Certifying the spin gap of a seven-site cluster with 11 bonds in the Hubbard model

The seven sites have one orbital each, and the 11 bonds are 1–2–3–4–5, 6–7, 1–7, 2–4, 2–5, 2–7, 4–6 and 4–7. The Hamiltonian is H = −t Σ hᵢⱼ + U Σ nᵢ↑nᵢ↓, where hᵢⱼ = Σσ (c†ᵢσ cⱼσ + h.c.) hops along a bond. Here t = 1 and U = 1, so energies are in units of t.

For seven electrons in this finite lattice model, E(S) is the lowest energy with total spin S. Which spin lies lowest, and by how much?

Bounds are rounded outwards (lower ones down, upper ones up, after a tiny safety margin that can shift even round values). Gaps and percentages come from the rounded numbers.

The one-electron levels are −3.5289, −0.8326, −0.6180, 0, 1.3615, 1.6180 and 2, so seven free electrons leave an open shell, with one in the orbital at 0. That level is spanned by |3⟩ − |5⟩. The odd ring on sites 4, 6 and 7 puts the graph outside Lieb's theorem.

S | multiplets | free electrons | E(S) ≤ (numerical eigenvector)
1/2 | 784 | −9.96 | −8.406
3/2 | 392 | −7.98 | −6.636
5/2 | 48 | −5.53 | −4.728
7/2 | 1 | 0.00 | 0.001

The trial states suggest Δ = E(3/2) − E(1/2) ≈ 1.770, but a positive lower bound on Δ needs a lower bound on E(3/2) above −8.406. We minimize ⟨H⟩ over moments for which ⟨A†B⟩ is a positive semidefinite matrix, and verify the dual solution in interval arithmetic. The sector enters as ⟨A†Z⟩ = 0 for Z = Σnᵢ − 7 and the total Sᶻ − S and S⁺, which annihilate a multiplet's top state. Moments are averaged over the four permutations of the sites that preserve H. Rung 0 draws A and B from 1, cᵢσ, nᵢ, nᵢ↑nᵢ↓, cᵢ↑cᵢ↓ and the spins Sᵢ, and each later rung adds a family, all together with adjoints, spin-rotated images and i ↔ j.

rung | added | moments | seconds | E(1/2) ≥ | E(3/2) ≥ | Δ ≥ | Δ ≤
0 | – | 133 and 133 | 0.1 | −9.858 | −7.792 | 0.614 | 3.222
1 | nᵢ↓cᵢ↑ on the 7 sites | 187 and 187 | 0.1 | −8.482 | −6.890 | 1.516 | 1.846
2 | Sᶻᵢcⱼ↑ + S⁻ᵢcⱼ↓ on the 11 bonds | 492 and 492 | 0.7 | −8.439 | −6.762 | 1.644 | 1.803
3 | Sᶻᵢcₖ↑ + S⁻ᵢcₖ↓ on the 10 pairs i, k two bonds apart | 901 and 901 | 2.3 | −8.413 | −6.704 | 1.702 | 1.777
4 | c†ⱼ↓cᵢ↑cᵢ↓ on the 11 bonds | 1417 and 1417 | 5.8 | −8.412 | −6.680 | 1.726 | 1.776
5 | c†c and cc on all 21 pairs (the D, Q and G conditions) | 1702 and 1702 | 8.8 | −8.409 | −6.640 | 1.766 | 1.773

Rung 0 is the first to prove Δ > 0, and the last bracket is 0.40% as wide as the expected gap. For the other spins, rung 0 without the condition on S⁺ gives E(S) ≥ −5.373 for all S ≥ 5/2. So the ground state is a doublet, and these bounds put every other spin at least 1.766 higher. Here the sectors are small enough for verified Cholesky factorizations of H − E. With the numerical eigenvectors they give −8.4067 ≤ E(1/2) ≤ −8.4066 and −6.6365 ≤ E(3/2) ≤ −6.6364, so 1.7701 ≤ Δ ≤ 1.7703. The differences of each rung's two lower bounds, 1.592, 1.677, 1.709, 1.732 and 1.769 from rung 1 on, are only estimates. At rung 5, a rotation-invariant mixture with only ⟨S²⟩ ≥ 15/4 has 742 moments and gives E(3/2) ≥ −7.081, a loss of 0.441. Keeping Sᶻ = 3/2 but dropping the condition on S⁺ gives −6.640, with no loss at these digits.

Some uncertified moments at rung 5, beside the symmetry-averaged trial states', are:

moment | S = 1/2, optimum | S = 1/2, trial | S = 3/2, optimum | S = 3/2, trial
⟨Sᶻ₁⟩ | −0.004 | −0.004 | 0.313 | 0.314
⟨Sᶻ₂⟩ | −0.012 | −0.012 | 0.078 | 0.077
⟨Sᶻ₃⟩ | 0.267 | 0.267 | 0.283 | 0.282
⟨Sᶻ₇⟩ | −0.003 | −0.003 | 0.153 | 0.153
⟨h₁₂⟩ | 1.158 | 1.159 | 0.549 | 0.547
⟨h₁₇⟩ | 1.237 | 1.238 | 0.648 | 0.648
⟨h₂₃⟩ | 0.875 | 0.875 | 0.806 | 0.807
⟨h₂₄⟩ | 0.550 | 0.550 | 0.913 | 0.919
⟨h₂₇⟩ | 0.507 | 0.507 | 0.681 | 0.681
electrons per orbital at −0.8326 | 1.982 | 1.983 | 1.957 | 1.962
electrons per orbital at −0.6180 | 1.985 | 1.986 | 1.030 | 1.025
electrons per orbital at 0.0000 | 1.000 | 1.000 | 1.000 | 1.000
electrons per orbital at 1.3615 | 0.015 | 0.015 | 0.967 | 0.971
electrons per orbital at 1.6180 | 0.011 | 0.010 | 0.035 | 0.031

For other values of U the first rungs give these lower bounds on Δ.

U | E(1/2) ≤ | E(3/2) ≤ | difference | rung 1 | rung 2 | rung 3 | rung 4 | rung 5
−8 | −28.841 | −22.134 | 6.707 | 5.751 | 6.005 | 6.180 | 6.275 | 6.587
−2 | −13.697 | −11.099 | 2.598 | 2.225 | 2.327 | 2.403 | 2.459 | 2.588
2 | −7.051 | −5.480 | 1.571 | 0.965 | 1.255 | 1.354 | 1.392 | 1.531
4 | −4.915 | −3.901 | 1.014 | 0.071 | 0.614 | 0.735 | 0.774 | 0.901
8 | −2.704 | −2.294 | 0.410 | −0.579 | 0.110 | 0.223 | 0.244 | 0.302
16 | −1.394 | −1.234 | 0.160 | −0.490 | 0.038 | 0.109 | 0.114 | 0.126